A massless particle in the Buckingham polarization potential: local-energy bounds for a nonlocal operator

In the continuum in three dimensions (ħ = c = 1), H = |p| + V(r), where |p| = √(−∇²) and V = −24/(1 + r²)². Bound the lowest level E for ℓ = 0, ℓ = 1 and ℓ = 3. Gaps are relative to the binding energy.

Bounds are rounded outwards (lower ones down, upper ones up). Gaps come from the printed numbers.

Dividing out r^ℓ turns each sector into the radial problem in D = 3 + 2ℓ dimensions. The kernel of |p| is negative off the diagonal, so Barta's inequality survives: E ≥ inf L, with L = V + (|p|ψ)/ψ, for any positive ψ. Take ψ = z^h Q(z), with z = a²/(a² + r²), h = (D + 1)/2 and a polynomial Q. Since z^h is the Poisson kernel, |p| acts on it by a derivative in a, and further derivatives give |p|z^(h+j) = z^h Tⱼ(z)/a, with T₀ = 2hz − 1 and Tⱼ₊₁ = Tⱼ + [Tⱼ/2 − (1 − z)(hTⱼ + zTⱼ′)]/(h + j). For each number of terms, a is chosen anew and linear programs choose Q, which is rounded to integers, and interval arithmetic proves each infimum. The tables show L at a few radii, the Ritz upper bound from the same functions, and the gap between the two bounds.

For ℓ = 0, D = 3, and the recursion starts with T₀ = −1 + 4z, T₁ = −1/4 − 2z + 6z², T₂ = −1/8 − z/2 − 3z² + 8z³ and T₃ = −5/64 − z/4 − 3z²/4 − 4z³ + 10z⁴.
- a = 0.4 and Q = 1 give L = V + (−5 + 20z)/2 ≥ −16.71, tightest at r ≈ 0.18. This ψ has ⟨|p|⟩ = 15/4 and ⟨V⟩ ≈ −19.099.
- a = 0.3 and Q = 13 − 6z give L = V + (−115 + 640z − 360z²)/(3Q) ≥ −16.43, tightest at r ≈ 0.26.
- a = 0.6 and Q = 11 − 44z + 63z² give L = V + (−105 + 1340z − 6040z² + 6720z³)/(8Q) ≥ −16.024, tightest at r ≈ 0.12 and 0.48.
- a = 0.5 and Q = 10 − 64z + 281z² − 120z³ give L = V + (−79 + 230z − 4548z² + 10912z³ − 4800z⁴)/(2Q) ≥ −15.986, tightest at r ≈ 0 and 0.31.
- a = 0.5 and Q = 89 − 238z + 1376z² + 4363z³ − 5582z⁴ + 1833z⁵ give L ≥ −15.9723, tightest at r ≈ 0.16 and 0.35.
terms | L(0.05) | L(0.15) | L(0.3) | L(0.6) | L(1.5) | lower | upper | gap | lower bound's time
1 | −16.53 | −16.69 | −16.30 | −12.40 | −4.11 | −16.71 | −15.349 | 8.5% | 7 ms
2 | −16.11 | −16.18 | −16.37 | −13.02 | −4.65 | −16.43 | −15.813 | 3.9% | 0.2 s
3 | −16.022 | −16.023 | −15.997 | −15.739 | −2.63 | −16.024 | −15.9625 | 0.38% | 0.3 s
4 | −15.981 | −15.967 | −15.986 | −15.902 | −9.51 | −15.986 | −15.9699 | 0.10% | 0.3 s
6 | −15.9653 | −15.9723 | −15.9714 | −15.9617 | −12.11 | −15.9723 | −15.97009 | 0.014% | 0.4 s
With up to eight terms Ritz reaches −15.97009, which leaves a gap of 0.014% of the binding energy, itself about 16.0.

For ℓ = 1, D = 5, and the recursion starts with T₀ = −1 + 6z, T₁ = −1/6 − 2z + 8z², T₂ = −1/16 − 3z/8 − 3z² + 10z³ and T₃ = −1/32 − 3z/20 − 3z²/5 − 4z³ + 12z⁴.
- a = 0.4 and Q = 1 give L = V + (−5 + 30z)/2 ≥ −13.11, tightest at r ≈ 0.31. This ψ has ⟨|p|⟩ = 25/4 and ⟨V⟩ ≈ −18.6329.
- a = 0.5 and Q = 1 + 17z give L = V + (−23 − 168z + 816z²)/(3Q) ≥ −12.94, tightest at r ≈ 0.27.
- a = 0.6 and Q = 3 − 16z + 32z² give L = V + (−35 + 570z − 3360z² + 4800z³)/(9Q) ≥ −12.625, tightest at r ≈ 0.31 and 0.65.
- a = 0.5 and Q = 201 − 1594z + 6890z² − 5227z³ + 528z⁴ + 468z⁵ give L ≥ −12.5962, tightest at r ≈ 0.20, 0.37 and 0.68.
- With four terms the search removed under 15% of the error, so no bound is listed.
terms | L(0.06) | L(0.2) | L(0.4) | L(0.8) | L(2) | lower | upper | gap | lower bound's time
1 | −11.66 | −12.69 | −12.84 | −8.42 | −2.88 | −13.11 | −12.382 | 5.8% | 7 ms
2 | −12.48 | −12.85 | −12.62 | −9.26 | −5.97 | −12.94 | −12.583 | 2.8% | 0.2 s
3 | −12.468 | −12.581 | −12.603 | −12.232 | −1.44 | −12.625 | −12.5913 | 0.27% | 0.3 s
6 | −12.5716 | −12.5960 | −12.5957 | −12.5213 | −3.37 | −12.5962 | −12.59282 | 0.027% | 0.4 s
With up to eight terms Ritz reaches −12.59283, which leaves a gap of 0.027% of the binding energy, itself about 12.6.

For ℓ = 3, D = 9, and the recursion starts with T₀ = −1 + 10z, T₁ = −1/10 − 2z + 12z², T₂ = −1/40 − z/4 − 3z² + 14z³ and T₃ = −1/112 − z/14 − 3z²/7 − 4z³ + 16z⁴.
- a = 0.5 and Q = 1 give L = V + (−2 + 20z) ≥ −7.65, tightest at r ≈ 0.38. This ψ has ⟨|p|⟩ = 9 and ⟨V⟩ ≈ −16.134.
- a = 0.6 and Q = 1 + 3z + 56z² give L = V + (−27 − 100z − 1320z² + 7840z³)/(6Q) ≥ −7.43, tightest at r ≈ 0.44.
- a = 0.6 and Q = 44 − 337z + 1209z² − 574z³ give L = V + (−708 + 17055z − 148500z² + 384440z³ − 183680z⁴)/(12Q) ≥ −7.2829, tightest at r ≈ 0 and 0.44.
- a = 0.6 and Q = 117 + 85z − 1279z² + 24205z³ − 28021z⁴ + 9430z⁵ give L ≥ −7.27016, tightest at r ≈ 0.29, 0.47 and 0.77.
- With two terms the search removed under 15% of the error, so no bound is listed.
terms | L(0.08) | L(0.25) | L(0.5) | L(1) | L(2.5) | lower | upper | gap | lower bound's time
1 | −6.19 | −7.26 | −7.36 | −4.00 | −1.69 | −7.65 | −7.134 | 7.1% | 8 ms
3 | −6.35 | −7.01 | −7.39 | −6.02 | −4.86 | −7.43 | −7.266 | 2.3% | 0.3 s
4 | −7.2669 | −7.2437 | −7.2775 | −7.068 | −0.912 | −7.2829 | −7.2692 | 0.19% | 0.4 s
6 | −7.2201 | −7.26935 | −7.27003 | −7.1864 | −3.522 | −7.27016 | −7.269273 | 0.012% | 0.5 s
With up to eight terms Ritz reaches −7.269273, which leaves a gap of 0.012% of the binding energy, itself about 7.27.

The step from ℓ = 0 to ℓ = 1 is between 3.3738 and 3.3795.